Critical couplings of the well e^(−r) + 4r²e^(−3r), from Birman–Schwinger traces

In the continuum in three dimensions, H = −∇² − g v(r) (ħ = 1, mass ½), with v(r) = e^(−r) + 4r²e^(−3r). Bound states with ℓ = 0 appear at couplings g₁ < g₂ < …. Bound the first two from the sums Tₙ = Σⱼ gⱼ⁻ⁿ, then repeat for v multiplied by e^(−r) and for v multiplied by r.

Bounds are rounded outwards (lower ones down, upper ones up). Percentages come from the printed numbers.

At zero energy the reduced radial function obeys f″ = −g v f. Starting from f(∞) = 1, it is regular when the Jost function D(g) = f(0) vanishes. In f = Σ(−g)ⁿfₙ, with f₀ = 1, each fₙ₊₁ is v fₙ integrated twice from infinity. With D = Σ(−g)ⁿdₙ:

v f₀ = e^(−r) + 4r²e^(−3r)
f₁ = e^(−r) + (8/27 + 16r/27 + 4r²/9)e^(−3r)
d₁ = 1 + 8/27 = 35/27 ≈ 1.296296
v f₁ = e^(−2r) + (8/27 + 16r/27 + 40r²/9)e^(−4r) + (32r²/27 + 64r³/27 + 16r⁴/9)e^(−6r)
f₂ = e^(−2r)/4 + (61/432 + 17r/54 + 5r²/18)e^(−4r) + (38/2187 + 56r/729 + 4r²/27 + 32r³/243 + 4r⁴/81)e^(−6r)
d₂ = 1/4 + 61/432 + 38/2187 = 14297/34992 ≈ 0.4085791
d₃ ≈ 0.05690841, d₄ ≈ 0.004449527, d₅ ≈ 0.0002224479

Decimals are shown rounded, and later steps use unrounded values. D is the determinant Π(1 − g/gⱼ) of a positive kernel, so T₁ = d₁, T₂ = d₁T₁ − 2d₂, and so on by Newton's identities:

T₂ = 1225/729 − 14297/17496 = 15103/17496 ≈ 0.8632259
T₃ = 528605/472392 − 500395/944784 + 25938644031755171/151932110367870000 ≈ 0.7600822
T₄ ≈ 0.9852917 − 0.3526961 + 0.07377016 − 0.01779811 ≈ 0.6885677
T₅ ≈ 0.6265032

Positivity means Tₙ^(−1/n) < g₁ < Tₙ₋₁/Tₙ. By Bonferroni's inequalities, the first zero of D cut off at order n is a lower bound for odd n and an upper one for even n. A validated node count gives 1.0980755 < g₁ < 1.0980756, and brackets give each printed bound's relative error, from the middle of that interval.

n | Tₙ^(−1/n) | Tₙ₋₁/Tₙ | zero at order n
1 | 0.77 (30%) | none | 0.77 (30%)
2 | 1.076 (2.0%) | 1.51 (38%) | 1.33 (21%)
3 | 1.0957 (0.22%) | 1.136 (3.5%) | 1.087 (1.0%)
4 | 1.09777 (0.028%) | 1.1039 (0.53%) | 1.09867 (0.054%)
5 | 1.098032 (0.0040%) | 1.09907 (0.091%) | 1.098052 (0.0021%)

Four traces also define a 2×2 Ritz problem, (T₁ − gT₂)(T₃ − gT₄) = (T₂ − gT₃)², or g² − 14.18971g + 14.40979 = 0. Its roots G₁ ≈ 1.10093 and G₂ ≈ 13.089 give g₁ ≤ 1.1010, 2.0 times closer than T₃/T₄, and g₂ ≤ 13.09. Taking G₂⁻⁴ ≈ 0.0000341 out of T₄ raises that trace's bound from 1.097775 to g₁ ≥ 1.097788, which removes 4.3% of its error. Taking G₁⁻² ≈ 0.82505 out of T₂ gives g₂ ≥ 5.11, which is 16% below the node count's g₂ ≈ 6.0804.

For v multiplied by e^(−r):
v f₀ = e^(−2r) + 4r²e^(−4r)
f₁ = e^(−2r)/4 + (3/32 + r/4 + r²/4)e^(−4r)
d₁ = 1/4 + 3/32 = 11/32 = 0.34375
v f₁ = e^(−4r)/4 + (3/32 + r/4 + 5r²/4)e^(−6r) + (3r²/8 + r³ + r⁴)e^(−8r)
f₂ = e^(−4r)/64 + (37/3456 + 13r/432 + 5r²/144)e^(−6r) + (57/32768 + 21r/2048 + 27r²/1024 + r³/32 + r⁴/64)e^(−8r)
d₂ = 1/64 + 37/3456 + 57/32768 = 24835/884736 ≈ 0.02807052
d₃ ≈ 0.001009074, d₄ ≈ 0.00002034568
T₂ = 121/1024 − 24835/442368 = 27437/442368 ≈ 0.06202302
T₃ = 301807/14155776 − 273185/28311552 + 2410463503/796262400000 ≈ 0.01469839
T₄ ≈ 0.005052573 − 0.001741018 + 0.000346869 − 0.000081383 ≈ 0.003577041
Then g² − 54.67053g + 207.3071 = 0, so 4.08906 ≤ g₁ ≤ 4.0994 and, from T₂, 19.9 ≤ g₂ ≤ 50.6.

For v multiplied by r:
v f₀ = r e^(−r) + 4r³e^(−3r)
f₁ = (2 + r)e^(−r) + (32/81 + 8r/9 + 8r²/9 + 4r³/9)e^(−3r)
d₁ = 2 + 32/81 = 194/81 ≈ 2.395062
v f₁ = (2r + r²)e^(−2r) + (32r/81 + 8r²/9 + 80r³/9 + 40r⁴/9)e^(−4r) + (128r³/81 + 32r⁴/9 + 32r⁵/9 + 16r⁶/9)e^(−6r)
f₂ = (7/8 + r + r²/4)e^(−2r) + (1927/5184 + 727r/648 + 109r²/72 + 10r³/9 + 5r⁴/18)e^(−4r) + (187/6561 + 304r/2187 + 26r²/81 + 328r³/729 + 94r⁴/243 + 16r⁵/81 + 4r⁶/81)e^(−6r)
d₂ = 7/8 + 1927/5184 + 187/6561 = 535471/419904 ≈ 1.275222
d₃ ≈ 0.2896578, d₄ ≈ 0.03626037
T₂ = 37636/6561 − 535471/209952 = 668881/209952 ≈ 3.185876
T₃ ≈ 7.630369 − 3.054236 + 0.8689734 ≈ 5.445106
T₄ ≈ 13.0413655 − 4.0627003 + 0.6937483 − 0.1450415 ≈ 9.527372
Then g² − 7.773347g + 4.108250 = 0, so 0.569194 ≤ g₁ ≤ 0.5704 and, from T₂, 2.99 ≤ g₂ ≤ 7.21.

In these two cases node counts give g₁ ≈ 4.08996 and 0.569293, and g₂ ≈ 23.627 and 3.4865, so g₂/g₁ goes from 5.54 to 5.78 and 6.12. Bargmann's 1/T₁ now falls short of g₁ by 29% and 27%, and T₂^(−1/2) by 1.8% and 1.6%.